An electron in a plane with charges 2 and −1 at a separation of 0.8: finding a lower bound with a short, complete proof

An electron moves in the xz plane around two fixed point charges on the z axis: A, of charge 2, at z = −0.4, and B, of charge −1, at z = 0.4. Its distances are a from A and b from B. E is the ground-state energy. In atomic units, without the constant Coulomb energy between A and B,
  H = −∇²/2 + V, with V = 1/b − 2/a.
A large variational calculation gives E ≈ −6.71227 (computed), and the continuum starts at 0. The task is to prove a lower bound without a basis set.

Use the elliptic coordinates λ = 5(a + b)/4 and μ = 5(a − b)/4, and let p = λ² − μ², so that λ ≥ 1, −1 ≤ μ ≤ 1 and V = 15μ/(2p) − 5λ/(2p). The lowest state is unique and has no nodes, so it is a function of λ and μ. With Δ = ∇²,
  |∇λ|² = 25(λ² − 1)/(4p), |∇μ|² = 25(1 − μ²)/(4p), ∇λ·∇μ = 0, Δλ = 25λ/(4p), Δμ = −25μ/(4p).

The local energy of φ = exp(−S) is
  W = Hφ/φ = V + ΔS/2 − |∇S|²/2.
For any state ψ of this form, integration by parts gives ⟨ψ|H − W|ψ⟩ = ∫|∇ψ − ψ∇φ/φ|²/2 ≥ 0, so E ≥ inf W (Barta's inequality). Here S must be finite inside the region. It may have cusps, but no kink across a line, which would add a delta function to W. To be checked by hand, the proof must be short, so allow at most 15 terms in the numerator of W minus a constant, as one fraction in λ and μ. Limits are for ε → 0⁺. Proved bounds are rounded outwards.

A beam search adds simple terms to S one at a time, within that limit, with constants sized from the variational calculation. At each step it keeps up to three forms of S, judged by their gap to the computed E and the length of the numerator, and in all it tries about 55. The steps below retrace the start of the winning form, and show in hindsight that all but the last fall short of the final bound. Each new term is compared with others that are picked afterwards, from those that do clearly worse, or from the best few of those that are too long for the search.

Start with S = αλ + βμ, for which
  W = −25α²(λ² − 1)/(8p) − 25β²(1 − μ²)/(8p) + 5(5α − 4)λ/(8p) + 5(12 − 5β)μ/(8p).
A search over simple configurations finds a few that bound inf W from above.
  At λ = 1, μ = ε − 1 (at A), εW tends to C₁ = 25α/16 + 25β/16 − 5, which must not be negative.
  At λ = 1/ε + 1, μ = −0.5 (far away, on the side of A), W tends to W₁ = −25α²/8.
  At λ = 1, μ = −0.5 (between A and B, 0.20 from A), W is W₂ = −25β²/8 + 25α/6 + 25β/12 − 25/3.
So inf W ≤ 3W₁/5 + 2W₂/5 + 5C₁/2 = −15α²/8 − 5β²/4 + 535α/96 + 455β/96 − 95/6, which is concave. Whatever the coefficients, that is at most −7.19.

Some candidates for a term γf, with all the coefficients optimized (computed):
  f | terms in the numerator | best γ | inf W
  μ⁴/λ² | 15 | 0.0041 | −7.37
  λ/(3 + λ) | 17 | 0.55 | −6.85
  ln(λ) | 7 | 0.10 | −6.90
  λμ | 7 | no gain (meaning under about 1% of what is left to gain)
Another candidate within the limit, ln(3 + λ), does better at this step. But the winning form has f = ln(λ), for which Δf = 25/(4λ²p), so that S = αλ + βμ + γ ln(λ) and
  W = −25γ(λ² − 1)/(8λ²p) + 25γ/(8p) − 25β²(1 − μ²)/(8p) + 5(5α − 4)λ/(8p) + 5(12 − 5β)μ/(8p) − 25(γ/λ + α)²(λ² − 1)/(8p).
A search over simple configurations finds a few that bound inf W from above.
  At λ = 1/ε + 1, μ = −0.5 (far away, on the side of A), W tends to W₁ = −25α²/8.
  At λ = 1, μ = −0.75 (between A and B, 0.10 from A), W is W₂ = −25β²/8 + 50α/7 + 75β/14 + 50γ/7 − 130/7.
  At λ = 1.25, μ = −0.75 (0.20 from A), W is W₃ = −225α²/128 − 45αγ/16 − 175β²/128 − 9γ²/8 + 125α/32 + 75β/32 + 2γ − 35/4.
  At λ = 1.1, μ = −1 (on the axis, 0.040 from A), W is W₄ = −25α²/8 − 125αγ/22 − 625γ²/242 + 1375α/84 + 625β/42 + 31250γ/2541 − 1025/21.
So inf W ≤ W₁/10 + 2W₂/15 + 19W₃/30 + 2W₄/15 = −1415α²/768 − 2681αγ/1056 − 985β²/768 − 30691γ²/29040 + 22615α/4032 + 16865β/4032 + 147079γ/38115 − 7321/504, which is concave. Whatever the coefficients, that is at most −6.84.

Some candidates for a term δf, with all the coefficients optimized (computed):
  f | terms in the numerator | best δ | inf W
  μ² | 9 | 0.041 | −6.810
  λμ | 11 | no gain
  1/λ² | 10 | 0.017 | −6.855
  1/(2 − μ) | 27 | 1.1 | −6.778
  ln(2 − μ²) | 19 | −0.018 | −6.849
The winning form has f = μ², for which Δf = 25(1 − 2μ²)/(2p), so that S = αλ + βμ + γ ln(λ) + δμ².
The winning form has one more term, 1/λ², which raises inf W to about −6.761 (computed). But no short proof is found beyond this step, so stop here.
This step's optimum has α ≈ 1.48, β ≈ 1.71, γ ≈ 0.0999 and δ ≈ 0.0406. To leave room to round the coefficients, aim for E ≥ −6.82.

Round the coefficients to fractions one at a time, optimizing the rest again. Repeat with larger denominators, and keep the shortest proof found. With S = 1.476λ + 1.712μ + 0.1 ln(λ) + 0.04μ²,
  p(V + 6.82) = 6.82λ² − 2.5λ + 7.5μ − 6.82μ²
  pΔS/2 = 0.3125/λ² + 4.6125λ + 0.25 − 5.35μ − 0.5μ²
  p|∇S|²/2 = 3.125(0.1/λ + 1.476)²(λ² − 1) + 3.125(1 − μ²)(1.712 + 0.08μ)²
The variables separate, as p(W + 6.82) = F + G with
  F = 0.34375/λ² + 0.9225/λ + 6.7768 + 1.19λ + 0.01195λ²
  G = −8.9092 + 1.294μ + 1.8192μ² + 0.856μ³ + 0.02μ⁴
Numerically, F is lowest near λ = 1.12, at 9.2223, and G near μ = −1.00, at −9.2200. As p > 0, it is enough to prove F ≥ 9.221 and G ≥ −9.221.
Clearing the denominators of F,
  N = 20000λ²(F − 9.221) = 6875 + 18450λ − 48884λ² + 23800λ³ + 239λ⁴
Put λ = 1 + w, with w ≥ 0. Then
  N = 480 − 6962w + 23950w² + 24756w³ + 239w⁴
Rounding each coefficient down gives N ≥ Q, where
  Q = 480 − 6970w + 23900w² + 24700w³ + 239w⁴
    Its terms come closest to cancelling near w = 0.13, so try simple squares, including some that are small there, and choose among them by linear programming:
    = 10(1 − 8w)²(46 + 37w) + 20 + 20w + 380w² + 1020w³ + 239w⁴
Clearing the denominators of G,
  M = 5000(9.221 + G) = 1559 + 6470μ + 9096μ² + 4280μ³ + 100μ⁴
Put μ = 1 − 2v, with 0 ≤ v ≤ 1. Then
  M = 21505 − 75804v + 90144v² − 37440v³ + 1600v⁴ = (1 − v²)(1230 + 227v)(3 − 4v)²/2 + (1 − v)⁴(63880 + 7257v)/4 + v/4 + 3v⁴ + 7v⁵/4
In the final forms, every term is a product of squares and of factors that are nonnegative in the allowed ranges, so W ≥ −6.82 everywhere, and E ≥ −6.82.